Ising model on the fcc lattice of corners and face centres, with J₁, J₁′, J₂, J₂′, J₂″ and J₃

The infinite fcc lattice of corners and face centres consists of the integer points (x, y, z) with no odd coordinate (type A) or two (type B), with metric R² = x² + y² + z². Each site has a spin σ = ±1, and H = Σ J σᵢσⱼ, counting each pair once, with couplings labelled by symmetry class.

class | R² | example | pairs per site
1 | 2 | (0,0,0) to (1,1,0), A–B | 3
1′ | 2 | (1,1,0) to (1,0,1), B–B | 3
2 | 4 | (−1,1,0) to (1,1,0), B–B, ends share 2 class-1 neighbours | 3/2
2′ | 4 | (0,0,0) to (2,0,0), A–A | 3/4
2″ | 4 | (0,1,1) to (2,1,1), B–B, ends share no class-1 neighbours | 3/4
3 | 6 | (0,0,0) to (2,1,1), A–B | 6

Bound the ground-state energy per site, E₀, for (J₁, J₁′, J₂, J₂′, J₂″, J₃) = (−12, 12, 6, 8, −3, −1), (8, 4, 3, 1, 5, −1), (6, 2, 2, 2, 1, −1) and (3, 3, 1, −1, 1, 1).

With spatial averages C = ⟨σᵢσⱼ⟩, the energy per site is E = 3J₁C₁ + 3J₁′C₁′ + (3/2)J₂C₂ + (3/4)J₂′C₂′ + (3/4)J₂″C₂″ + 6J₃C₃. An inequality that holds in every state of a small cluster can be averaged over all the cluster's symmetry images. That makes it a linear constraint on these moments in any configuration, periodic or not. Below, a, b, c, … are the values on a cluster's sites, in order, and brackets give the classes of their pairs. Each step adds a constraint that the last optimum violates, and minimizes E again. The steps were picked from a wider search, with the final certificate known.

For (−12, 12, 6, 8, −3, −1), E = −36C₁ + 36C₁′ + 9C₂ + 6C₂′ − (9/4)C₂″ − 6C₃. Term by term, E ≥ −381/4 at the moments (C₁, C₁′, C₂, C₂′, C₂″, C₃) = (1, −1, −1, −1, 1, 1).
On the equilateral triangle a (0,0,0), b (1,1,0), c (1,0,1) [ab, ac in class 1; bc in 1′], ⟨(b+c−a)²⟩ = 3 − 4C₁ + 2C₁′ ≥ 1, as the sum is odd, so L₁ = 1 − 2C₁ + C₁′ ≥ 0. It was −2 at the last optimum; now linear programming gives E ≥ −237/4 at (0, −1, −1, −1, 1, 1).
On the equilateral triangle a (1,1,0), b (1,0,1), c (0,1,1) [all pairs in class 1′], (a+b+c)² ≥ 1 gives L₂ = 1 + 3C₁′ ≥ 0. It was −2; now E ≥ −189/4 at (1/3, −1/3, −1, −1, 1, 1).
On (0,0,0), (−1,1,0), (1,1,0) [ab, ac in 1; bc in 2], (b+c−a)² ≥ 1 gives L₃ = 1 − 2C₁ + C₂ ≥ 0. It was −2/3; now E ≥ −165/4 at (1/3, −1/3, −1/3, −1, 1, 1).
On (0,0,0), (2,0,0), (1,1,0) [ac, bc in 1; ab in 2′], (a+b−c)² ≥ 1 gives L₄ = 1 − 2C₁ + C₂′ ≥ 0. It was −2/3; now E ≥ −149/4 at (1/3, −1/3, −1/3, −1/3, 1, 1).
On (0,0,0), (2,1,1), (1,2,1) [bc in 1′; ab, ac in 3], (b+c−a)² ≥ 1 gives L₅ = 1 + C₁′ − 2C₃ ≥ 0. It was −4/3; now E ≥ −133/4 at (1/3, −1/3, −1/3, −1/3, 1, 1/3).
On a (1,0,−1), b (1,−1,0), c (0,0,0), d (1,1,0), e (1,0,1) [ac, bc, cd, ce in 1; ab, ad, be, de in 1′; ae, bd in 2], ⟨(a+b−c+d+e)²⟩ = 5 − 8C₁ + 8C₁′ + 4C₂ ≥ 1, so L₆ = 1 − 2C₁ + 2C₁′ + C₂ ≥ 0. It was −2/3; now E ≥ −109/4 at (1/3, −1/3, 1/3, −1/3, 1, 1/3).
On a (1,−1,0), b (0,0,0), c (2,0,0), d (1,1,0), e (1,0,1) [ab, ac, bd, be, cd, ce in 1; ae, de in 1′; ad in 2; bc in 2′], ⟨(a−b−c+d+e)²⟩ = 5 − 12C₁ + 4C₁′ + 2C₂ + 2C₂′ ≥ 1, so L₇ = 2 − 6C₁ + 2C₁′ + C₂ + C₂′ ≥ 0. It was −2/3; now E ≥ −101/4 at (0, −1/3, −1/3, −1, 1, 1/3).
On a (0,0,0), b (1,1,0), c (2,1,1), d (1,2,1), e (0,0,2) [ab in 1; bc, bd, cd in 1′; ae in 2′; ac, ad, be, ce, de in 3], ⟨(b+c+d−a−e)²⟩ = 5 − 2C₁ + 6C₁′ + 2C₂′ − 10C₃ ≥ 1, so L₈ = 2 − C₁ + 3C₁′ + C₂′ − 5C₃ ≥ 0. It was −5/3; now E ≥ −93/4 at (0, −1/3, −1/3, −1, 1, 0).
The certificate is E + 93/4 = (24/5)L₂ + (6/5)L₄ + (27/5)L₆ + (18/5)L₇ + (6/5)L₈ + (9/4)(1 − C₂″), in which no term is negative. From above, a search of periodic cells suggests σ = −1 only at (0,0,0), (1,3,0), (1,0,1), (0,1,1), (1,2,1), (0,2,2), (1,3,2), (0,1,3), with periods (2,0,2), (2,0,−2), (0,4,0) (16-site cell). Per cell 24 of 48, 32 of 48, 16 of 24, 12 of 12, 0 of 12 and 48 of 96 pairs are antiparallel, which matches the optimum, so E₀ = −93/4.
Relative to the ordering energy (a uniformly random configuration’s energy minus this one’s), 93/4, the gap went 310%, 155%, 103%, 77%, 60%, 43%, 17%, 8.6%, 0, and dropping one constraint reopens it to 41% (L₂), 12% (L₆), 10% (L₇) or 8.6% (L₈). Dropping just L₄ costs nothing. The simpler choice of σ = −1 only at (0,0,0), (1,1,0), (1,0,1), (0,1,3), with periods (2,0,0), (0,2,0), (0,0,4) (8-site cell) has moments (1/3, −1/3, 1/3, 1/3, 1/3, −1/3), so the certificate's nonzero terms are L₄ = 2/3, L₈ = 8/3 and 1 − C₂″ = 2/3, and it lies (6/5)·(2/3) + (6/5)·(8/3) + (9/4)·(2/3) = 11/2 above the lower bound.

For (8, 4, 3, 1, 5, −1), E = 24C₁ + 12C₁′ + (9/2)C₂ + (3/4)C₂′ + (15/4)C₂″ − 6C₃. With L₁ to L₈, E ≥ −77/2 at (−1, −1/3, −1, −1/3, −1, 1/3).
On the sites of L₁, (a+b+c)² ≥ 1 gives L₉ = 1 + 2C₁ + C₁′ ≥ 0. It was −4/3; now E ≥ −27 at (−1, 1, −1, −1, −1, 1).
On (0,2,0), (−1,0,1), (1,0,1) [bc in 2; ab, ac in 3], (b+c−a)² ≥ 1 gives L₁₀ = 1 + C₂ − 2C₃ ≥ 0. It was −2; now E ≥ −21 at (−1, 1, −1, −1, −1, 0).
On the sites of L₄, (a+b+c)² ≥ 1 gives L₁₁ = 1 + 2C₁ + C₂′ ≥ 0. It was −2; now E ≥ −41/2 at (−1/3, −1/3, −1, −1/3, −1, 0).
On (1,1,0), (0,1,1), (2,1,1) [ab, ac in 1′; bc in 2″], (a+b+c)² ≥ 1 gives L₁₂ = 1 + 2C₁′ + C₂″ ≥ 0. It was −2/3; now E ≥ −81/4 at (−1/2, 0, −1, 0, −1, 0).
On the sites of L₃, (a+b+c)² ≥ 1 gives L₁₃ = 1 + 2C₁ + C₂ ≥ 0. It was −1; now E ≥ −75/4 at (−1/2, 0, 0, 0, −1, 1/2).
On the sites of L₇, ⟨(a+b+c+d+e)²⟩ = 5 + 12C₁ + 4C₁′ + 2C₂ + 2C₂′ ≥ 1, so L₁₄ = 2 + 6C₁ + 2C₁′ + C₂ + C₂′ ≥ 0. It was −1; now E ≥ −18 at (−1/2, 0, 0, 1, −1, 1/2).
On (0,0,0), (2,0,0), (0,1,1) [ac in 1; ab in 2′; bc in 3], (a−b+c)² ≥ 1 gives L₁₅ = 1 + C₁ − C₂′ − C₃ ≥ 0. It was −1; now E ≥ −213/14 at (−5/14, 0, 0, 1/7, −1, 1/2).
On (0,0,0), (0,1,1), (2,1,1) [ab in 1; bc in 2″; ac in 3], (b+c−a)² ≥ 1 gives L₁₆ = 1 − C₁ + C₂″ − C₃ ≥ 0. It was −1/7; now E ≥ −15 at (−1/3, −1/15, −1/15, 1/5, −13/15, 7/15).
The certificate is E + 15 = (3/4)L₁₀ + (9/4)L₁₂ + (15/4)L₁₄ + 3L₁₅ + (3/2)L₁₆. Take σ = −1 only at (0,0,0), (1,1,0), (0,1,1), (1,2,1), (0,0,2), (1,3,2), (1,2,3), (0,3,3), with periods (2,0,2), (2,0,−2), (0,4,0) (16-site cell). Per cell 32 of 48, 24 of 48, 16 of 24, 4 of 12, 12 of 12 and 32 of 96 pairs are antiparallel, and the moments are (−1/3, 0, −1/3, 1/3, −1, 1/3), so E₀ = −15.
Relative to the ordering energy, 15, the gap went 157%, 80%, 40%, 37%, 35%, 25%, 20%, 1.4%, 0, and dropping one constraint reopens it to 1.8% (L₁₀), 10% (L₁₂), 25% (L₁₄), 20% (L₁₅) or 1.4% (L₁₆). The simpler choice of σ = −1 only where 2x + z ≡ 0, 3 mod 4 (8-site cell) has moments (−1/3, −1/3, 1/3, 1/3, 1/3, 1/3), so the certificate's nonzero terms are L₁₀ = 2/3, L₁₂ = 2/3 and L₁₆ = 4/3, and it lies (3/4)·(2/3) + (9/4)·(2/3) + (3/2)·(4/3) = 4 above the lower bound.

For (6, 2, 2, 2, 1, −1), E = 18C₁ + 6C₁′ + 3C₂ + (3/2)C₂′ + (3/4)C₂″ − 6C₃. With L₁ to L₁₆, E ≥ −453/44 at (−5/11, 3/11, 3/11, −1/11, −9/11, 7/11).
On (0,0,0), (2,0,0), (1,2,1) [ab in 2′; ac, bc in 3], (a+b−c)² ≥ 1 gives L₁₇ = 1 + C₂′ − 2C₃ ≥ 0. It was −4/11; now E ≥ −519/52 at (−5/13, 1/13, 1/13, 1/13, −11/13, 7/13).
On a (2,1,−1), b (0,0,0), c (1,1,0), d (0,2,0), e (2,1,1) [bc, cd in 1; ac, ce in 1′; ae in 2; bd in 2′; ab, ad, be, de in 3], ⟨(b+c+d−a−e)²⟩ = 5 + 4C₁ − 4C₁′ + 2C₂ + 2C₂′ − 8C₃ ≥ 1, so L₁₈ = 2 + 2C₁ − 2C₁′ + C₂ + C₂′ − 4C₃ ≥ 0. It was −12/13; now E ≥ −39/4 at (−1/2, 0, 1, 0, −1, 1/2).
The certificate is E + 39/4 = (3/2)L₅ + (21/8)L₁₄ + (3/2)L₁₅ + (3/8)L₁₈ + (3/4)(1 + C₂″). Take σ = −1 only at (0,0,0), (2,0,0), (2,2,0), (0,1,1), (1,2,1), (3,2,1), (0,3,1), (2,0,2), (1,1,2), (3,1,2), (1,3,2), (3,3,2), (0,1,3), (1,2,3), (3,2,3), (0,3,3), with periods (4,0,0), (0,4,0), (0,0,4) (32-site cell). Per cell 72 of 96, 48 of 96, 0 of 48, 12 of 24, 24 of 24 and 48 of 192 pairs are antiparallel, which matches the optimum, so E₀ = −39/4.
Relative to the ordering energy, 39/4, the gap went 5.6%, 2.4%, 0, and dropping one constraint reopens it to 19% (L₁₄), 15% (L₁₅) or 2.4% (L₁₈). Dropping just L₅ costs nothing. For general couplings the multipliers are (8J₁′ + 12J₂ − 6J₁ − J₂′ − 4J₃)/4 on L₅, (6J₁ + 4J₁′ + J₂′ + 4J₃)/16 on L₁₄, (6J₁ − 4J₁′ − 12J₂ − J₂′ − 4J₃)/4 on L₁₅, (3J₁ − 2J₁′ − 9J₂ + J₂′ − 2J₃)/2 on L₁₇, (24J₂ − 6J₁ − 4J₁′ − J₂′ − 4J₃)/16 on L₁₈ and 3J₂″/4 on (1 + C₂″). Varying J₂′ alone, the proof holds for 2 ≤ J₂′ ≤ 8. Above 8 the structure is beaten by σ = −1 only where x + y − z ≡ 0 mod 4 (8-site cell), with moments (0, 0, −1, −1, −1, 0).

For (3, 3, 1, −1, 1, 1), E = 9C₁ + 9C₁′ + (3/2)C₂ − (3/4)C₂′ + (3/4)C₂″ + 6C₃. With L₁ to L₁₈, E ≥ −27/2 at (−1/3, −1/3, −1/3, 1, −1/3, −1).
On the sites of L₅, (a+b+c)² ≥ 1 gives L₁₉ = 1 + C₁′ + 2C₃ ≥ 0. It was −4/3; now E ≥ −19/2 at (−1/3, −1/3, −1/3, 1, −1/3, −1/3).
On the sites of L₆, ⟨(a+b+c+d+e)²⟩ = 5 + 8C₁ + 8C₁′ + 4C₂ ≥ 1, so L₂₀ = 1 + 2C₁ + 2C₁′ + C₂ ≥ 0. It was −2/3; now E ≥ −9 at (−1/2, 0, 0, 1, −1, −1/2).
On the sites of L₁₆, (a+b+c)² ≥ 1 gives L₂₁ = 1 + C₁ + C₂″ + C₃ ≥ 0. It was −1; now E ≥ −17/2 at (−1/3, −1/3, 1/3, 1, −1/3, −1/3).
On a (0,0,0), b (1,1,0), c (1,0,1), d (0,1,1), e (2,1,1) [ab, ac, ad in 1; bc, bd, be, cd, ce in 1′; de in 2″; ae in 3], ⟨(a+b+c+d+e)²⟩ = 5 + 6C₁ + 10C₁′ + 2C₂″ + 2C₃ ≥ 1, so L₂₂ = 2 + 3C₁ + 5C₁′ + C₂″ + C₃ ≥ 0. It was −4/3; now E ≥ −33/4 at (−1/2, 0, 0, 1, 0, −1/2).
On a (0,0,0), b (1,1,0), c (1,0,1), d (0,1,1), e (2,1,1), f (1,2,1) [ab, ac, ad in 1; bc, bd, be, bf, cd, ce, df, ef in 1′; cf, de in 2″; ae, af in 3], ⟨(2a+b+c+d+e+f)²⟩ = 9 + 12C₁ + 16C₁′ + 4C₂″ + 8C₃ ≥ 1, so L₂₃ = 2 + 3C₁ + 4C₁′ + C₂″ + 2C₃ ≥ 0. It was −1/2; now E ≥ −63/8 at (−1/2, 0, 0, 1, 1/2, −1/2).
On a (0,0,0), b (1,1,0), c (1,0,1), d (0,1,1), e (2,1,1), f (1,2,1), g (1,1,2) [ab, ac, ad in 1; bc, bd, be, bf, cd, ce, cg, df, dg, ef, eg, fg in 1′; bg, cf, de in 2″; ae, af, ag in 3], ⟨(3a+b+c+d+e+f+g)²⟩ = 15 + 18C₁ + 24C₁′ + 6C₂″ + 18C₃ ≥ 1, so L₂₄ = 7 + 9C₁ + 12C₁′ + 3C₂″ + 9C₃ ≥ 0. It was −1/2; now E ≥ −31/4 at (−1/2, 0, 0, 1, 2/3, −1/2).
The certificate is E + 31/4 = (15/8)L₉ + (3/8)L₁₃ + (15/8)L₁₉ + (9/8)L₂₀ + (1/4)L₂₄ + (3/4)(1 − C₂′). Take σ = +1 only at (1,0,−1), (0,0,0), (2,0,0), (0,2,0), (2,2,0), (1,3,0), (0,1,1), (2,1,1), (1,−1,2), (0,0,2), (2,0,2), (0,2,2), (2,2,2), (1,2,3), with periods (4,0,0), (2,4,0), (2,0,4) (32-site cell). Per cell 72 of 96, 48 of 96, 24 of 48, 0 of 24, 4 of 24 and 144 of 192 pairs are antiparallel, which matches the optimum, so E₀ = −31/4.
Relative to the ordering energy, 31/4, the gap went 74%, 23%, 16%, 9.7%, 6.5%, 1.6%, 0, and dropping one constraint reopens it to 0.88% (L₉), 5.4% (L₁₉), 9.7% (L₂₀) or 1.6% (L₂₄). Dropping just L₁₃ costs nothing. As C₃ = −1/2 + (1/4)L₁₃ + (1/2)L₁₉ − (1/4)L₂₀, any configuration within ε of E₀ has −1/2 − (2/9)ε ≤ C₃ ≤ −1/2 + (2/3)ε.

The searches whose results were kept took 0.07 s, with candidate clusters and inequalities already listed.